When does the well e^(−r) + e^(−2r) first bind in the s wave? Pointwise and averaged bounds

Take H = −∇² − g v(r) (ħ = 1, mass ½) in the continuum in three dimensions, with v(r) = e^(−r) + e^(−2r). Bound states with ℓ = 0 appear at g = g₁, g₂, …. Write the radial function at zero energy as f/r, and bound g₁ by iterating from f₀ = 1. Compare the start 1 − e^(−r), and the case of v multiplied by e^(−r).

Bounds are rounded outwards (lower ones down, upper ones up), and Temple's parameter ρ is rounded down. Errors and gaps come from the printed numbers.

Let h = Gf be the bounded solution of −h″ = v f with h(0) = 0. G has a positive kernel and eigenvalues 1/gⱼ, so g₁ lies between the extremes of f/Gf for any positive f (Collatz–Wielandt). Put fₙ₊₁ = Gfₙ.

v f₀ = e^(−r) + e^(−2r)
f₁ = 5/4 − e^(−r) − e^(−2r)/4
f₀/f₁ has its minimum 1/(5/4) = 4/5 = 0.8 at r = ∞, and diverges at r = 0. Indeed f₀ − (4/5)f₁ = z(4 + z)/5 ≥ 0, with z = e^(−r).
v f₁ = 5e^(−r)/4 + e^(−2r)/4 − 5e^(−3r)/4 − e^(−4r)/4
f₂ = 667/576 − 5e^(−r)/4 − e^(−2r)/16 + 5e^(−3r)/36 + e^(−4r)/64
f₁/f₂ has its minimum (5/4)/(667/576) = 720/667 ≈ 1.0795 at r = ∞, and has its maximum, from the slopes, (3/2)/(43/48) = 72/43 ≈ 1.6744 at r = 0. Indeed f₁ − (720/667)f₂ = z(1 − z)(932 + 445z + 45z²)/2668 ≥ 0, with z = e^(−r).
v f₂ = 667e^(−r)/576 − 53e^(−2r)/576 − 21e^(−3r)/16 + 11e^(−4r)/144 + 89e^(−5r)/576 + e^(−6r)/64
f₃ = 57631/57600 − 667e^(−r)/576 + 53e^(−2r)/2304 + 7e^(−3r)/48 − 11e^(−4r)/2304 − 89e^(−5r)/14400 − e^(−6r)/2304
f₂/f₃ has its minimum (667/576)/(57631/57600) = 66700/57631 ≈ 1.1574 at r = ∞, and has its maximum, from the slopes, (43/48)/(349/480) = 430/349 ≈ 1.2321 at r = 0. Then f₄ is found in the same way, but not written out.

G is symmetric, so aᵢ₊ⱼ = ∫₀^∞ v fᵢ fⱼ dr depends only on i + j, and each aₖ/aₖ₊₁ is a Rayleigh quotient above g₁.
a₀ = 1 + 1/2 = 3/2 = 1.5
a₁ = 5/4 + 1/8 − 5/12 − 1/16 = 43/48 ≈ 0.8958333, a₀/a₁ = 72/43 ≈ 1.674419
a₂ = 667/576 − 53/1152 − 7/16 + 11/576 + 89/2880 + 1/384 = 349/480 ≈ 0.7270833, a₁/a₂ = 430/349 ≈ 1.232092
a₃ = 236533/387072 ≈ 0.6110827, a₂/a₃ = 1407168/1182665 ≈ 1.189828
a₄ = 1199887/2322432 ≈ 0.5166511, a₃/a₄ = 1419198/1199887 ≈ 1.182776

Temple's inequality needs a number ρ ≤ g₂. Here Tr G = ∫ r v dr = 5/4 = 1.25, so g₁ ≤ a₁/a₂ ≤ 1.233 gives g₂ ≥ 1/(5/4 − 1/1.233) ≥ 2.27. With ρ = 2.27, g₁ ≥ (ρaₖ₊₁ − aₖ)/(ρaₖ₊₂ − aₖ₊₁) if the numerator is positive, and k = 0 gives about 0.533542/0.754646. The row for fₙ gives the extremes of fₙ₋₁/fₙ, and then Temple's lower and Rayleigh's upper bound from the unrounded moments up to a₂ₙ, each pair with its relative gap.

iterate | least ratio | greatest | gap/g₁ | Temple | Rayleigh | gap/g₁
f₁ | 0.80 | none | open | 0.70 | 1.233 | 45%
f₂ | 1.07 | 1.68 | 52% | 1.1751 | 1.1828 | 0.65%
f₃ | 1.157 | 1.233 | 6.4% | 1.18089 | 1.181183 | 0.025%
f₄ | 1.1759 | 1.1899 | 1.2% | 1.1811082 | 1.1811197 | 0.00097%

A validated node count gives 1.18111699 < g₁ < 1.18111700, and g₂ ≈ 5.860. Measured from the middle of that interval, the last step divided the least ratio's error by 4.6 and Rayleigh's by 24. Knowing g₂ ≥ 5.86 would raise Temple's bound at f₂ to 1.18099, and cut its error from 0.51% to 0.011%.

Starting instead from f₀ = 1 − e^(−r):
v f₀ = e^(−r) − e^(−3r)
f₁ = 8/9 − e^(−r) + e^(−3r)/9
f₀/f₁ has its minimum 1/(8/9) = 9/8 = 1.125 at r = ∞, and has its maximum, from the slopes, 1/(2/3) = 3/2 = 1.5 at r = 0. Indeed f₀ − (9/8)f₁ = z(1 − z²)/8 ≥ 0, with z = e^(−r).
v f₁ = 8e^(−r)/9 − e^(−2r)/9 − e^(−3r) + e^(−4r)/9 + e^(−5r)/9
f₂ = 2741/3600 − 8e^(−r)/9 + e^(−2r)/36 + e^(−3r)/9 − e^(−4r)/144 − e^(−5r)/225
f₁/f₂ has its minimum (8/9)/(2741/3600) = 3200/2741 ≈ 1.1675 at r = ∞, and has its maximum, from the slopes, (2/3)/(11/20) = 40/33 ≈ 1.2121 at r = 0. Indeed f₁ − (3200/2741)f₂ = z(1 − z)(931 + 131z − 328z² − 128z³)/24669 ≥ 0, with z = e^(−r).
a₀ = 1 − 1/2 − 1/3 + 1/4 = 5/12 ≈ 0.4166667
a₁ = 8/9 − 1/2 − 8/27 + 5/18 − 1/54 = 19/54 ≈ 0.3518519, a₀/a₁ = 45/38 ≈ 1.184211
a₂ = 2741/3600 − 4/9 − 2641/10800 + 1/4 − 1/144 − 13/675 + 1/1008 + 1/1800 = 2251/7560 ≈ 0.2977513, a₁/a₂ = 2660/2251 ≈ 1.181697
So a₁/a₂ gives g₁ ≤ 1.18170, an error of 0.049% instead of 4.4%, and f₁/f₂ lies between 1.167 and 1.213, a gap of 3.9% instead of 52%.

For v multiplied by e^(−r), from f₀ = 1:
v f₀ = e^(−2r) + e^(−3r)
f₁ = 13/36 − e^(−2r)/4 − e^(−3r)/9
f₀/f₁ has its minimum 1/(13/36) = 36/13 ≈ 2.7692 at r = ∞, and diverges at r = 0. Indeed f₀ − (36/13)f₁ = z²(9 + 4z)/13 ≥ 0, with z = e^(−r).
v f₁ = 13e^(−2r)/36 + 13e^(−3r)/36 − e^(−4r)/4 − 13e^(−5r)/36 − e^(−6r)/9
f₂ = 4201/43200 − 13e^(−2r)/144 − 13e^(−3r)/324 + e^(−4r)/64 + 13e^(−5r)/900 + e^(−6r)/324
f₁/f₂ has its minimum (13/36)/(4201/43200) = 15600/4201 ≈ 3.7134 at r = ∞, and has its maximum, from the slopes, (5/6)/(319/2160) = 1800/319 ≈ 5.6426 at r = 0. Indeed f₁ − (15600/4201)f₂ = z²(1 − z)(38673 + 55861z + 29536z² + 5200z³)/453708 ≥ 0, with z = e^(−r).
a₀ = 1/2 + 1/3 = 5/6 ≈ 0.8333333
a₁ = 13/72 + 13/108 − 1/16 − 13/180 − 1/54 = 319/2160 ≈ 0.1476852, a₀/a₁ = 1800/319 ≈ 5.642633
a₂ = 28687/816480 ≈ 0.03513497, a₁/a₂ = 120582/28687 ≈ 4.203367
a₃ ≈ 0.0086331299, a₂/a₃ ≈ 4.069784
a₄ ≈ 0.0021325923, a₃/a₄ ≈ 4.048186
Tr G = 13/36 ≈ 0.36111 and g₁ ≤ a₁/a₂ ≤ 4.204 allow ρ = 8.11. Temple's quotient at f₂ is about 0.0348797/0.00866219, so the moments give 4.026 ≤ g₁ ≤ 4.0482, while f₁/f₂ lies between 3.71 and 5.65. These gaps are 0.55% and 48% of the node count's g₁ ≈ 4.043.